An angle-dependent inverse-square term in two dimensions

(a) In polar coordinates in two dimensions, let K = −∇² − 1/r + V(θ)/r² with V = 1 + (1/2) cos θ + 2 cos 3θ (ħ²/2m = 1). Decide whether K is bounded below among states odd in θ, and if so enclose its lowest energy E₀ there.
(b) As in (a), with V = 1 + 4 cos θ + 2 cos 3θ.
(c) As in (a), with V = 4 + 9 cos θ + 2 cos 3θ.

Bounds are rounded outwards (lower ones down, upper ones up). Gaps and percentages come from the rounded numbers as printed.

(a) Let Λ be the lowest level among states odd in θ of the angular operator H = −d²/dθ² + V. The radial problem has Λ/r², so by Hardy's inequality K is bounded below in this sector if Λ > 0, and not if Λ < 0. Writing ψ = f(θ) sin θ turns H into −Δ + V on f, where Δf = f″ + 2f′ cot θ, with weight sin²θ, and V gains the constant 1. With c = cos θ ∈ [−1, 1] and the constant 1 included, V = 8c³ − 11c/2 + 2.

For real W(θ), integrating ‖f′ + Wf‖² by parts gives H = A†A + U, with A = d/dθ + W and U = V + div W − W², where div W = W′ + 2W cot θ. As A†A ≥ 0, Λ ≥ inf U, and a number lies under U if the difference can be written with no negative term. With W = (bc² + a) sin θ, U = b²c⁶ + (2ab − b²)c⁴ + (5b + 8)c³ + (a² − 2ab)c² + (3a − 2b − 11/2)c + 2 − a², and inf U is largest near a = 0.593 and b = −1.52. For W = (5/8 − 3c²/2) sin θ,
  div W = 39c/8 − 15c³/2 and W² = −9c⁶/4 + 33c⁴/8 − 145c²/64 + 25/64
  U = 9c⁶/4 − 33c⁴/8 + c³/2 + 145c²/64 − 5c/8 + 103/64
  U − 23/15 = (c − 1/6)²[(9/4)(c² + c/6 − 9/10)² + (1/20)(c − 19/12)² + 39/1600] + (1/8)(c + 2/9)² + 391/25920 ≥ 0
so Λ ≥ 23/15 > 1.5333.

Take f = 1 + c/2, so that f′ = −(1/2) sin θ. Averaging over the normalized measure, ⟨cⁿ⁺²⟩/⟨cⁿ⟩ = (n + 1)/(n + 4) and odd moments vanish, so ⟨c²⟩ = 1/4 and ⟨c⁴⟩ = 1/8. Then
  norm = ⟨c²/4 + c + 1⟩ = 1/16 + 1 = 17/16
  kinetic = ⟨−c²/4 + 1/4⟩ = −1/16 + 1/4 = 3/16
  potential = ⟨2c⁵ + 8c⁴ + 53c³/8 − 5c² − 7c/2 + 2⟩ = 1 − 5/4 + 2 = 7/4
and Λ ≤ (3/16 + 7/4)/(17/16) = 31/17 < 1.8236.

So K is bounded below in this sector. Its Friedrichs extension has E₀ = −1/(1 + 2√Λ)², which increases with Λ: E₀ ≥ −1/(1 + 2√(23/15))² > −0.0828 and E₀ ≤ −1/(1 + 2√(31/17))² < −0.0730.

So −0.0828 ≤ E₀ ≤ −0.0730, a gap of 13% of the binding energy. Numerically (uncertified) E₀ ≈ −0.07497. On the same scale the lower bound misses it by 10%, and the upper by 2.6%.

(b) With c = cos θ ∈ [−1, 1] and the constant 1 included, V = 8c³ − 2c + 2.

With W = (kc² + bc + a) sin θ, U = k²c⁶ + 2bkc⁵ + (2ak + b² − k²)c⁴ + (2ab − 2bk + 5k + 8)c³ + (a² − 2ak − b² + 4b)c² + (−2ab + 3a − 2k − 2)c − a² − b + 2, and inf U is largest near a = −0.452, b = 0.277 and k = −1.32. For W = (−32c²/25 + 3c/10 − 11/25) sin θ,
  div W = −32c³/5 + 6c²/5 + 31c/25 − 3/10 and W² = −1024c⁶/625 + 96c⁵/125 + 211c⁴/500 − 63c³/125 + 2557c²/2500 − 33c/125 + 121/625
  U = 1024c⁶/625 − 96c⁵/125 − 211c⁴/500 + 263c³/125 + 443c²/2500 − 62c/125 + 1883/1250
  U − 7/5 = (c + 3/4)²[(c − 1/4)²[(1024/625)(c − 47/64)² + 264743/232500] + (38809/232500)(c − 383/788)²] + c²/32 + (8399/640000 − c/10000) ≥ 0
so Λ ≥ 7/5 = 1.4.

Take f = 1 − c/2, so that f′ = (1/2) sin θ. Averaging over the normalized measure, ⟨cⁿ⁺²⟩/⟨cⁿ⟩ = (n + 1)/(n + 4) and odd moments vanish, so ⟨c²⟩ = 1/4 and ⟨c⁴⟩ = 1/8. Then
  norm = ⟨c²/4 − c + 1⟩ = 1/16 + 1 = 17/16
  kinetic = ⟨−c²/4 + 1/4⟩ = −1/16 + 1/4 = 3/16
  potential = ⟨2c⁵ − 8c⁴ + 15c³/2 + 5c²/2 − 4c + 2⟩ = −1 + 5/8 + 2 = 13/8
and Λ ≤ (3/16 + 13/8)/(17/16) = 29/17 < 1.7059.

So K is bounded below in this sector. Its Friedrichs extension has E₀ = −1/(1 + 2√Λ)², which increases with Λ: E₀ ≥ −1/(1 + 2√(7/5))² = −1/(1 + 2√35/5)² > −0.0883 and E₀ ≤ −1/(1 + 2√(29/17))² < −0.0766.

So −0.0883 ≤ E₀ ≤ −0.0766, a gap of 14% of the binding energy. Numerically (uncertified) E₀ ≈ −0.08169. On the same scale the lower bound misses it by 8.1%, and the upper by 6.2%.

(c) With c = cos θ ∈ [−1, 1] and the constant 1 included, V = 8c³ + 3c + 5.

With W = (bc + a) sin θ, U = b²c⁴ + (2ab + 8)c³ + (a² − b² + 4b)c² + (−2ab + 3a + 3)c − a² − b + 5, and inf U is largest near a = −1.30 and b = 1.25. For W = (5c/4 − 13/10) sin θ,
  div W = 5c² − 39c/10 − 5/4 and W² = −25c⁴/16 + 13c³/4 − 51c²/400 − 13c/4 + 169/100
  U = 25c⁴/16 + 19c³/4 + 2051c²/400 + 47c/20 + 103/50
  U − 33/20 = (c + 1)[(c + 2/5)²(25c/16 + 29/16) + (1/8)(c + 24/25)² + 3/625] ≥ 0
so Λ ≥ 33/20 = 1.65.

Take f = 1 − 3c + 3c², so that f′ = (3 − 6c) sin θ. Averaging over the normalized measure, ⟨cⁿ⁺²⟩/⟨cⁿ⟩ = (n + 1)/(n + 4) and odd moments vanish, so ⟨c²⟩ = 1/4, ⟨c⁴⟩ = 1/8 and ⟨c⁶⟩ = 5/64. Then
  norm = ⟨9c⁴ − 18c³ + 15c² − 6c + 1⟩ = 9/8 + 15/4 + 1 = 47/8
  kinetic = ⟨−36c⁴ + 36c³ + 27c² − 36c + 9⟩ = −9/2 + 27/4 + 9 = 45/4
  potential = ⟨72c⁷ − 144c⁶ + 147c⁵ − 57c⁴ − 37c³ + 57c² − 27c + 5⟩ = −45/4 − 57/8 + 57/4 + 5 = 7/8
and Λ ≤ (45/4 + 7/8)/(47/8) = 97/47 < 2.0639.

So K is bounded below in this sector. Its Friedrichs extension has E₀ = −1/(1 + 2√Λ)², which increases with Λ: E₀ ≥ −1/(1 + 2√(33/20))² = −1/(1 + √165/5)² > −0.0786 and E₀ ≤ −1/(1 + 2√(97/47))² < −0.0666.

So −0.0786 ≤ E₀ ≤ −0.0666, a gap of 16% of the binding energy. Numerically (uncertified) E₀ ≈ −0.07494. On the same scale the lower bound misses it by 4.9%, and the upper by 11%.